Is there a complete gap above band 1 of an oblique lattice with plane group p1?

An atom in the infinite continuum has H = −∇² + V with

V = −2 sin x − 1.5 cos y − 2.5 cos(x − y).

The coordinates are the phases bᵢ·r of the cell's reciprocal basis, so ∇² = ∂x² + 0.5∂x∂y + 2∂y², with energies in units of ħ²b₁²/2m. Reciprocal vectors G = (h, j) have integer entries, and |G|² = h² + 0.5hj + 2j². Bound Δ = min E₂(k) − max E₁(k), over the whole Brillouin zone of the primitive cell. Γ is the point k = 0.

Bounds are rounded outwards (lower ones down, upper ones up), and squared distances are rounded up. Percentages and bounds on Δ come from the printed numbers, unless marked “before rounding” or “by slope”.

Term by term V ≥ −(2×1 + 1.5×1 + 2.5×1) = −6, and subdividing the cell proves V ≥ v = −5.24. Treated as separate oscillators (uncertified), the wells give Δ ≈ 2.1.

well at (in units of π) | per primitive cell | V | curvatures κ | quanta √(2κ) | lowest level
(0.34, 0.22) | 1 | −5.23 | 2.23, 7.63 | 2.11, 3.91 | −2.22

Symmetry and time reversal leave 1/2 of the zone, a polygon with corners (4/31, −16/31), (−4/31, 16/31), (19/31, −14/31), (12/31, 14/31) and (12/31, −17/31), where |k|² ≤ 20/31. Plane waves up to a cutoff give upper bounds. On the rest H(k) ≥ d(G) = (|G| − |k|max)² − 5.24. If every d exceeds −0.6, subtracting Σ V|G⟩⟨G|V/(d + 0.6) over them (Schur) gives a lower matrix, whose levels below −0.6 are lower bounds at every k. Where a coarse search puts the edges, the two matrices give:

G² up to | waves | least d | E₁ at (1/2, −1/2) | E₂ at (1/2, 0)
5 | 13 | (√7 − 0.803)² − 5.24 ≈ −1.8 | ≤ −2.24, no lower bound | ≤ −0.53, no lower bound
10 | 27 | (√12.5 − 0.803)² − 5.24 ≈ 2.2 | [−2.500, −2.445] | [−0.769, −0.732]
20.5 | 51 | (√22.5 − 0.803)² − 5.24 ≈ 10.3 | [−2.4665, −2.4639] | [−0.74485, −0.74452]
41 | 97 | (√45 − 0.803)² − 5.24 ≈ 29.6 | [−2.46551, −2.46550] | [−0.74470, −0.74469]

With 97 waves, the symmetry points and corners show that Δ ≤ −0.74 + 2.47 = 1.73:

k | levels for V = 0 | E₁ | E₂
Γ | 0, 1 (×2) | [−2.50, −2.49] | [−0.71, −0.70]
(1/2, 0) | 1/4 (×2) | [−2.49, −2.48] | [−0.75, −0.74]
(0, 1/2) | 1/2 (×2) | [−2.47, −2.46] | [−0.74, −0.73]
(1/2, −1/2) | 5/8 (×2) | [−2.47, −2.46] | [−0.72, −0.71]
(4/31, −16/31) | 16/31 (×2) | [−2.47, −2.46] | [−0.73, −0.72]
(19/31, −14/31) | 20/31 (×3) | [−2.47, −2.46] | [−0.72, −0.71]

In between, use that H(k) − |k|² is affine in k. Cut the domain into six cells and freeze the lowest state of each centre. Its energy is at least E₁ and convex in k, so the corners prove E₁ ≤ −2.06:

corners | top Ritz value there
(0, 0), (−4/31, 16/31), (12/31, 14/31) | −2.26, −2.35, −2.31
(4/31, −16/31), (0, 0), (8/31, −1/31) | −2.23, −2.42, −2.42
(4/31, −16/31), (19/31, −14/31), (8/31, −1/31) | −2.33, −2.37, −2.31
(4/31, −16/31), (19/31, −14/31), (12/31, −17/31) | −2.40, −2.39, −2.46
(8/31, −1/31), (0, 0), (12/31, 14/31) | −2.43, −2.39, −2.21
(8/31, −1/31), (19/31, −14/31), (12/31, 14/31) | −2.46, −2.10, −2.06

For E₂, cut the domain afresh, and in each cell add to the lower matrix a large multiple of the projector on the centre's lowest state. That has rank one, so the least eigenvalue μ is still at most E₂. For any point c, μ − |k − c|² is concave in k, so its least value at the corners bounds the whole cell. With rounded entries this gives E₂ ≥ −1.23:

corners | μ there | c | squared distance to c | least difference
(0, 0), (−4/31, 16/31), (12/31, 14/31) | −0.81, −0.73, −0.86 | (0.21, 0.24) | 0.19, 0.23, 0.14 | −1.00
(4/31, −16/31), (0, 0), (8/31, −1/31) | −0.83, −0.71, −0.78 | (0.19, −0.3) | 0.11, 0.19, 0.16 | −0.94
(4/31, −16/31), (19/31, −14/31), (8/31, −1/31) | −0.85, −0.74, −0.75 | (0.18, −0.32) | 0.09, 0.20, 0.19 | −0.94
(4/31, −16/31), (19/31, −14/31), (12/31, −17/31) | −0.78, −0.79, −0.73 | (0.38, −0.48) | 0.08, 0.06, 0.01 | −0.86
(8/31, −1/31), (0, 0), (12/31, 14/31) | −0.73, −0.79, −0.90 | (0.23, 0.26) | 0.17, 0.22, 0.12 | −1.02
(8/31, −1/31), (19/31, −14/31), (12/31, 14/31) | −0.75, −0.78, −0.87 | (0.49, 0.03) | 0.07, 0.45, 0.35 | −1.23

Conversely, E₁ ≥ −2.4655030 at (1/2, −1/2) and E₂ ≤ −0.7446962 at (1/2, 0), so Δ ≤ 1.7208068. The slack is the distance to that, as a share of its size. Now bisect the worst cell repeatedly, each half keeping its parent's bound if that is better. Here the corner values and distances aren't rounded. For comparison, the last column uses only that √(E + 5.24) has slope at most 1 in k, with at least as many cells.

cells | max E₁ ≤ | min E₂ ≥ | Δ ≥ | slack | time | Δ ≥, by slope
3 + 3 | −1.63 | −1.52 | 0.11 | 94% | 50 ms | −5.38
6 + 6 | −2.06 | −1.22 | 0.84 | 51% | 0.1 s | −3.16
24 + 24 | −2.40 | −0.80 | 1.60 | 7.0% | 0.5 s | −0.16
100 + 100 | −2.456 | −0.748 | 1.708 | 0.74% | 2.2 s | 0.82
400 + 400 | −2.46493 | −0.74470 | 1.72023 | 0.034% | 9.2 s | 1.28
1600 + 400 | −2.4654998 | −0.7446965 | 1.7208033 | 0.00020% | 18 s | 1.52

So 1.7208033 ≤ Δ ≤ 1.7208068, and the gap is complete. Before rounding, the cutoff's uncertainty in the two levels behind the upper bound makes up 22% of this interval. Discarding the cells whose bounds rule them out puts the minimum within 0.012 of (1/2, 0), up to symmetry. The oscillator estimate is about 1.2 times the gap.

The same proof at other depths gives:

V scaled by | max E₁ | min E₂ | Δ
0.25 | [0.06, 0.07] | [0.35, 0.36] | [0.28, 0.30]
0.5 | [−0.70, −0.69] | [0.19, 0.20] | [0.88, 0.90]
0.75 | [−1.56, −1.54] | [−0.19, −0.18] | [1.35, 1.38]
1 | [−2.4655030, −2.4654998] | [−0.7446965, −0.7446962] | [1.7208033, 1.7208068]